Four strictly correlated dipoles in a row of two model atoms

On a continuous line, the density ρ is a sum of normalized peaks, with weights 2.5 for exp(−1.5|x|) and 1.5 for exp(−2|x − 4|). Pairs at distance d repel with w = 1/d³. V is the least mean repulsion of any plan, a joint distribution of the four positions with density ρ.

Bounds on the repulsion are rounded outwards (lower ones down, upper ones up), but the terms of a sum to the nearest. Gaps come from the printed numbers.

Let N(x) be the mean number to the left of x. For falling, convex w, Seidl's plan is optimal (Colombo, De Pascale and Di Marino): draw t uniformly from (0, 1), and put the dipoles where N(x) = t, t + 1, t + 2 and t + 3. It keeps the count in every interval as steady as whole numbers allow. Here the dipoles' territories meet at x = −0.15, 0.61 and 3.80.

To bound its energy, cut t into K equal slices. Since w is convex, a pair's mean repulsion in a slice is at least w at its mean distance (Jensen), and at most the chord of w there, drawn across all distances that the positions' ranges allow (w at the least, if they are unbounded). For K = 5, with the chords from unrounded positions:
t | ranges of the positions | mean positions | repulsion ≥ | ≤
0 to 0.2 | −∞ to −1.22, −0.15 to −0.03, 0.61 to 0.95, 3.80 to 3.97 | −1.89, −0.09, 0.76, 3.89 | 0.171 + 0.054 + 0.005 + 1.628 + 0.016 + 0.033 ≥ 1.90 | 3.46
0.2 to 0.4 | −1.22 to −0.76, −0.03 to 0.09, 0.95 to 1.64, 3.97 to 4.11 | −0.96, 0.03, 1.24, 4.04 | 1.031 + 0.094 + 0.008 + 0.564 + 0.016 + 0.046 ≥ 1.75 | 2.79
0.4 to 0.6 | −0.76 to −0.49, 0.09 to 0.22, 1.64 to 3.05, 4.11 to 4.32 | −0.6155, 0.1496, 2.3943, 4.2084 | 2.2328 + 0.0367 + 0.0089 + 0.0884 + 0.0150 + 0.1675 ≥ 2.54 | 4.03
0.6 to 0.8 | −0.49 to −0.30, 0.22 to 0.39, 3.05 to 3.55, 4.32 to 4.66 | −0.389, 0.299, 3.341, 4.470 | 3.071 + 0.019 + 0.009 + 0.036 + 0.014 + 0.695 ≥ 3.84 | 5.97
0.8 to 1 | −0.30 to −0.15, 0.39 to 0.61, 3.55 to 3.80, 4.66 to ∞ | −0.220, 0.492, 3.687, 5.165 | 2.771 + 0.017 + 0.006 + 0.031 + 0.010 + 0.310 ≥ 3.14 | 5.70

Averaging over the slices, with the last upper bound standing for V in gap/V:
K | V ≥ | V ≤ | gap/V | time
1 | 1.29 | no bound | – | 0.01 s
2 | 2.25 | 27.15 | 908% | 0.01 s
5 | 2.634 | 4.390 | 64% | 0.02 s
20 | 2.734 | 2.833 | 3.6% | 0.07 s
100 | 2.7417 | 2.7459 | 0.15% | 0.3 s
500 | 2.742051 | 2.742241 | 0.0069% | 2 s

The dual certificate is the Kantorovich potential u, whose slope at x is the leftward force from the other dipoles when one is at x. With u(−∞) = 0, uncertified and from unrounded positions:
x | ρ | N(x) | the others | u′ | u
−3 | 0.021 | 0.014 | −0.1, 0.6, 3.8 | 0.06 | 0.07
−2.5 | 0.044 | 0.029 | −0.1, 0.6, 3.8 | 0.13 | 0.11
−2 | 0.093 | 0.062 | −0.1, 0.7, 3.9 | 0.29 | 0.21
−1.5 | 0.20 | 0.132 | −0.1, 0.8, 3.9 | 0.82 | 0.46
−1 | 0.42 | 0.279 | 0.0, 1.1, 4.0 | 2.97 | 1.28
−0.5 | 0.89 | 0.591 | 0.2, 3.0, 4.3 | 11.71 | 4.57
0 | 1.9 | 1.250 | −1.1, 1.1, 4.0 | 0.05 | 9.74
0.5 | 0.89 | 1.910 | −0.2, 3.7, 5.1 | −11.66 | 4.61
1 | 0.42 | 2.223 | −1.1, 0.0, 4.0 | −2.93 | 1.34
1.5 | 0.21 | 2.373 | −0.8, 0.1, 4.1 | −0.76 | 0.55
2 | 0.12 | 2.452 | −0.7, 0.1, 4.2 | −0.16 | 0.34
2.5 | 0.12 | 2.508 | −0.6, 0.2, 4.2 | 0.22 | 0.35
3 | 0.22 | 2.588 | −0.5, 0.2, 4.3 | 0.98 | 0.62
3.5 | 0.56 | 2.769 | −0.3, 0.4, 4.6 | 2.06 | 1.44
4 | 1.5 | 3.247 | −1.1, 0.0, 1.1 | −0.06 | 1.80
4.5 | 0.55 | 3.723 | −0.4, 0.3, 3.4 | −2.14 | 1.36
5 | 0.20 | 3.898 | −0.2, 0.5, 3.7 | −1.03 | 0.52
5.5 | 0.075 | 3.962 | −0.2, 0.6, 3.8 | −0.34 | 0.21
6 | 0.028 | 3.986 | −0.2, 0.6, 3.8 | −0.13 | 0.10

Moving the peaks, with their shapes fixed (K = 200):
centres | V ≥ | V ≤
0, 2 | 4.0729 | 4.0742
0, 3 | 2.9791 | 2.9803
0, 6 | 2.6560 | 2.6572
0, 8 | 2.6426 | 2.6439